Heat-bath dynamics of the 3-state Potts chain

Each site of an infinite chain has one of the colours a, b, c. A configuration's weight has a factor 1/2 for each pair of equal neighbours. At rate 1 each site is redrawn given all the others. Bound the generator's gap Δ in equilibrium.

All bounds are rounded outwards (lower ones down, upper ones up). The percentage width comes from the printed bounds, as does the percentage after “at least”, which is rounded down.

Minus the generator is H = Σhᵢ, with projectors hᵢ = 1 − (conditional average over site i). In each context, with a dot for that site, the odds of a:b:c are
1:4:4 in a·a
1:1:2 in a·b b·a
1:2:1 in a·c c·a
4:1:4 in b·b
2:1:1 in b·c c·b
4:4:1 in c·c

Path coupling gives Δ ≥ κ if a one-site difference between two copies always heals faster, by κ, than it spreads. The difference heals at rate 1, and spreads at the total variation by which it shifts a neighbour's law. When the site beyond is a, b, c, that is:
difference | either side | worst total
a/b | 7/36, 7/36, 1/4 | 1/2
a/c | 7/36, 1/4, 7/36 | 1/2
b/c | 1/4, 7/36, 7/36 | 1/2
So κ = 1 − 1/2 = 1/2.

H² is H plus anticommutators, and only nearby ones can be negative. They obey {hᵢ,hⱼ} ≥ −c(hᵢ + hⱼ), with c the largest canonical correlation below 1 between the two sites, given the rest. The leading cases, one for each nonzero value:
context | joint weights | c²
a··a | [[1,4,4], [4,4,8], [4,8,4]] | (1296x − 25)(16x − 1) = 0, x = 1/16
a··b | [[1,1,2], [4,1,4], [4,2,2]] | 20736x² − 1504x + 25 = 0, x = 0.0467
So c ≤ 1/4: H² ≥ (1 − 2c)H gives Δ ≥ 1/2.

The transfer matrix on a, b, c is [[1,2,2], [2,1,2], [2,2,1]]/2. From (2x + 1)²(2x − 5) = 0 its top eigenvalue is 5/2, with eigenvector (1, 1, 1). So P(aa) = 1/15, P(ab) = 2/15, P(ac) = 2/15, P(ba) = 2/15, P(bb) = 1/15, P(bc) = 2/15, P(ca) = 2/15, P(cb) = 2/15, P(cc) = 1/15.

Upper bounds. A test function Σₓe^(ikx)uₓ gives Δ ≤ f/S, its Dirichlet form over its variance, per site. Below, [w] is 1 where the string w occurs and 0 elsewhere. For u = [a] at k = π, f sums probability × rate × |change|² over one direction of each move that contributes: a(b→a)a 4/75 × 1/9 × 1; a(b→a)b 2/75 × 1/4 × 1; a(b→a)c 4/75 × 1/4 × 1; a(c→a)a 4/75 × 1/9 × 1; a(c→a)b 4/75 × 1/4 × 1; a(c→a)c 2/75 × 1/4 × 1; b(b→a)a 2/75 × 1/4 × 1; b(b→a)b 1/75 × 4/9 × 1; b(b→a)c 2/75 × 1/2 × 1; b(c→a)a 4/75 × 1/4 × 1; b(c→a)b 4/75 × 4/9 × 1; b(c→a)c 2/75 × 1/2 × 1; c(b→a)a 4/75 × 1/4 × 1; c(b→a)b 2/75 × 1/2 × 1; c(b→a)c 4/75 × 4/9 × 1; c(c→a)a 2/75 × 1/4 × 1; c(c→a)b 2/75 × 1/2 × 1; c(c→a)c 1/75 × 4/9 × 1. S is the Fourier sum of the covariances at all distances. The best few distinct bounds from each length of string, with k the best multiple of π/2 or π/3 for each u:
u | mean | covariance at distance 0, 1, … | k | S | f | Δ ≤
[a] | 1/3 | 2/9, −2/45, 2/225 | π | 1/3 | 46/225 | 46/75
[aa] | 1/15 | 14/225, 2/225, −2/1125 | π/2 | 64/975 | 14/135 | 455/288
[ab] | 2/15 | 26/225, −4/225, 4/1125 | π | 4/25 | 112/675 | 28/27
[aba] | 4/75 | 284/5625, −16/5625, 32/5625 | π | 44/625 | 338/3375 | 845/594
[abc] | 4/75 | 284/5625, −16/5625, −16/5625 | 2π/3 | 452/7875 | 0.0915 | 1.60
Optimizing u on 2, 3, 4, 5 sites (6, 18, 54, 162 parameters, 0.1 s) gives Δ ≤ 46/75, 0.6120, 0.6120, 0.6120 at k = π.

Lower bounds. Let εₘ be the least nonzero level of m consecutive terms with the worst fixed boundary. Terms more than 1 apart commute, so their products are ≥ 0, and ‖h‖ ≤ 1. Squaring the block and adding its translates, as Knabe did, then gives Δ ≥ (mεₘ − 1)/(m − 1). Gosset and Mozgunov's weights j(m + 1 − j) on the terms give (35/32)(ε₅ − 1/7) at m = 5. A semidefinite program also finds a γ for which H² − γH splits into positive m-term pieces and positive distant products, so Δ ≥ γ.
m | largest matrix | εₘ ≥ | that boundary | Knabe | Gosset–Mozgunov | unknowns in the program | γ | seconds
2 | 9 | 3/4 | a…a | 1/2 | 1/2 | 27 | 0.590 | 0.04
3 | 27 | 0.6964 | a…a | 0.5446 | 0.550 | 324 | 0.6101 | 0.08
4 | 81 | 0.6680 | a…a | 0.557 | 39/70 | – | not run | 0.02
5 | 243 | 0.6526 | a…a | 0.565 | 0.557 | – | not run | 0.2

So 0.6101 ≤ Δ ≤ 0.6120, a width of 0.31% of the upper bound. The level ε₅ exceeds Δ by at least 6.6%.